Casimir bounds for Mn₁₃ as a 13-site fragment of the triangular lattice

All 13 sites are Mn³⁺ (s = 2). H = Σ J Sᵢ·Sⱼ over 18 bonds (model values, cm⁻¹):
J = 12 on the path 3–4–…–11, 1–2, 1–6, 1–7, 2–7, 2–8, 6–12, 7–12, 7–13, 8–13, 12–13
Bound E₀, the lowest of its 1.2×10⁹ energies, by splitting H into solvable pieces.

Bounds are rounded outwards (lower ones down, upper ones up). Gaps, the slack and its shares come from the printed numbers.

If H is a sum of pieces, E₀ is at least the sum of their lowest eigenvalues. S(A) sums the spins on the sites A, so S(A)² = Σ s(s+1) + 2Σ Sᵢ·Sⱼ. Two such spins of sizes a and b, coupled to c (written a ⊗ b → c), have S(A)·S(B) = [c(c+1) − a(a+1) − b(b+1)]/2. Images are under the 4 symmetries generated by (1 2)(3 11)(4 10)(5 9)(6 8)(12 13) and (1 12)(2 13).

Minimizing each bond, E₀ ≥ −18×12×2×(2 + 1) = −1296. That would need S₇·S(1,2,6,8,12,13) = −6×6 = −36, below its minimum −26.

A star is a site with some of its neighbours. A linear program shares the couplings among stars:
  6 S₇·S(1,2,12,13) ≥ −6×2×(8 + 1) = −108
  6 S₁·S(2,6,7) ≥ −6×2×(6 + 1) = −84; likewise S₂·S(1,7,8), S₁₂·S(6,7,13) and S₁₃·S(7,8,12)
  6 S₆·S(1,5,7) ≥ −6×2×(6 + 1) = −84; likewise S₆·S(5,7,12), S₈·S(2,7,9) and S₈·S(7,9,13)
  12 S₄·S(3,5) ≥ −12×2×(4 + 1) = −120; likewise S₁₀·S(9,11)
Pairs in several pieces get their full J: 2×6 = 12 on 1–2, 1–6, 1–7, 5–6, 6–7 (and pairs equivalent by symmetry). So E₀ ≥ −108 − 4×84 − 4×84 − 2×120 = −1020. No weights do better: ⟨Sᵢ·Sⱼ⟩ = −5.5 on 1–2, 12–13; −4 on 1–6, 2–8, 4–5, 6–7, 6–12, 7–8, 8–13, 9–10; −4.5 on 1–7, 2–7, 7–12, 7–13; −6 on 3–4, 5–6, 8–9, 10–11 obeys all such inequalities at this energy. But it makes S(1,2,7)² = 18 + 2×(−5.5 − 2×4.5) = −11, below its minimum 0.

Adding triangles:
  3 S(1,2,7)² ≥ 0; likewise S(7,12,13)²
  3 S(1,6,7)² ≥ 0; likewise S(2,7,8)², S(6,7,12)² and S(7,8,13)²
  12 S₄·S(3,5) ≥ −12×2×(4 + 1) = −120; likewise S₁₀·S(9,11)
  6 S₆·S(1,5) ≥ −6×2×(4 + 1) = −60; likewise S₆·S(5,12), S₈·S(2,9) and S₈·S(9,13)
  6 S₁·S₂ ≥ −6×2×(2 + 1) = −36; likewise S₁₂·S₁₃
Pairs in several pieces get their full J: 2×6 = 12 on 1–2, 1–6, 1–7, 5–6, 6–7 (and pairs equivalent by symmetry). Subtract the squares' s(s+1) terms, 54×6 = 324. So E₀ ≥ −2×120 − 4×60 − 2×36 − 324 = −876. Bicliques such as S(1,7)·S(2,6) gain nothing.

S(A)², S(B)² and S(A)·S(B) commute, so mixed pieces are solvable too, bonded or not:
  −S₅·S(1,6,7,12) + 0.5 S(1,6,7,12)² is least at 2 ⊗ 2 → 4: −4 + 0.5×6 = −1 [2 images]
  6 S₆·S(1,5,7,12) + S(1,5,7,12)² is least at 2 ⊗ 6 → 4: 6×(−14) + 42 = −42 [2 images]
  6 S₁·S(2,6,7) + 1.5 S(2,6,7)² is least at 2 ⊗ 4 → 2: 6×(−10) + 1.5×20 = −30 [4 images]
  −S(1,12)·S(5,6) − 1.5 S(1,12)² + 2.5 S(5,6)² is least at 4 ⊗ 0 → 4: 0 − 1.5×20 + 2.5×0 = −30 [2 images]
  12 S₄·S(3,5) ≥ −12×2×(4 + 1) = −120; likewise S₁₀·S(9,11)
  −S₇·S(5,6) + S(5,6)² is least at 2 ⊗ 1 → 3: −2 + 2 = 0 [2 images]
  −3 S₁·S₈ ≥ −3×2×2 = −12; likewise S₂·S₆, S₆·S₁₃ and S₈·S₁₂
Pairs in several pieces get their full J: 2×6 = 12 on 1–2; 2 − 2×1 = 0 on 1–5, 5–7; 2×6 + 1 − 1 = 12 on 1–6; 6 + 3 + 2 + 1 = 12 on 1–7; 3 − 3 = 0 on 1–8; 2 + 1 − 3 = 0 on 1–12; 6 + 5 + 2 − 1 = 12 on 5–6; 6 + 2×3 + 1 − 1 = 12 on 6–7 (and pairs equivalent by symmetry). Subtract the squares' s(s+1) terms, 38×6 = 228. So E₀ ≥ −2×1 − 2×42 − 4×30 − 2×30 − 2×120 − 4×12 − 228 = −782.

Any state's mean energy bounds E₀ from above. A collinear state with 2, 4, 6, 9, 11, 13 down frustrates 1–7, 7–8, 7–12 and gives −15×48 + 3×48 = −576. In a coupled state Sᵢ acts as gᵢS(A) (projection theorem), with g = 1 at first. Joining A to B adds the energy K times the product S(A)·S(B), where K = Σ J gᵢgⱼ over the bonds between them:
  Align S(1,8,12) to 6: g = 1/3.
  Align S(2,6,13) to 6: g = 1/3.
  Align S(3,5) to 4: g = 1/2.
  Align S(9,11) to 4: g = 1/2.
  S(3,5) with S₄, 4 ⊗ 2 → 2: product (6 − 20 − 6)/2 = −10, K = 2×12×(1/2) = 12, energy −120; g scales by (20 − 10)/6 = 5/3 and −2/3.
  S(2,6,13) with S(3,4,5), 6 ⊗ 2 → 4: product (20 − 42 − 6)/2 = −14, K = 12×(1/3)×(5/6) = 10/3, energy −140/3; g scales by (42 − 14)/20 = 7/5 and −2/5.
  S(9,11) with S₁₀, 4 ⊗ 2 → 2: product (6 − 20 − 6)/2 = −10, K = 2×12×(1/2) = 12, energy −120; g scales by (20 − 10)/6 = 5/3 and −2/3.
  S(2…6,13) with S₇, 4 ⊗ 2 → 4: product (20 − 20 − 6)/2 = −3, K = 3×12×(7/15) = 16.8, energy −50.4; g scales by (20 − 3)/20 = 17/20 and 3/20.
  S(2…7,13) with S(9,10,11), 4 ⊗ 2 → 6: product (42 − 20 − 6)/2 = 8, K = 0, energy 0; g scales by (20 + 8)/42 = 2/3 and 1/3.
  S(1,8,12) with S(2…7,9,10,11,13), 6 ⊗ 6 → 0: product (0 − 42 − 42)/2 = −42, K = 6×12×(119/450)×(1/3) + 3×12×(1/10)×(1/3) + 12×(5/18)×(1/3) = 1948/225, energy −27272/75.
So E₀ ≤ −2×120 − 140/3 − 50.4 − 27272/75 = −52552/75, with S = 0.

method | certified E₀ | relative gap to −730.36
18 bonds | ≥ −1296.00 | 77%
+ 99 stars | ≥ −1020.00 | 40%
+ 6 triangles | ≥ −876.00 | 20%
+ 6 bicliques | ≥ −876.00 | 20%
18 pieces as above | ≥ −782.00 | 7.1%
best mixed pieces found on pairs, ≤ 6 connected sites, stars or bicliques (0.2 s) | ≥ −780.09 | 6.8%
SDP, ⟨O†O⟩ ≥ 0 for O linear in the spins (32 moments, <0.1 s) | ≥ −918.01 | 26%
SDP, O quadratic (1021 moments, 2 s) | ≥ −734.79 | 0.61%
collinear | ≤ −576.00 | 21%
coupled | ≤ −700.69 | 4.1%
matrix-product state (80 multiplets kept, S = 0, 3 s) | ≤ −730.36 | 0

Uncertified ⟨Sᵢ·Sⱼ⟩, averaged over images, in the matrix-product state (coupled state in brackets): −4.27 (−3.70) on 1–2, −3.91 (−3.70) on 1–6, −1.38 (−1.40) on 1–7, −5.21 (−5.00) on 3–4, −4.64 (−5.00) on 4–5, −4.56 (−3.89) on 5–6, −1.18 (−1.40) on 6–7. The last split's slack, −730.36 + 782 = 51.64, divides among its pieces by how far their means in that state (from unrounded correlations) exceed their minima:
piece | mean | minimum | share with images
−S(1,12)·S(5,6) − 1.5 S(1,12)² + 2.5 S(5,6)² | −20.4 | −30 | 37%
6 S₁·S(2,6,7) + 1.5 S(2,6,7)² | −26.87 | −30 | 24%
−S₇·S(5,6) + S(5,6)² | 3.1 | 0 | 12%
−S₅·S(1,6,7,12) + 0.5 S(1,6,7,12)² | 1.4 | −1 | 9%
12 S₄·S(3,5) | −118.2 | −120 | 7%
−3 S₁·S₈ | −11.14 | −12 | 7%
6 S₆·S(1,5,7,12) + S(1,5,7,12)² | −41.04 | −42 | 4%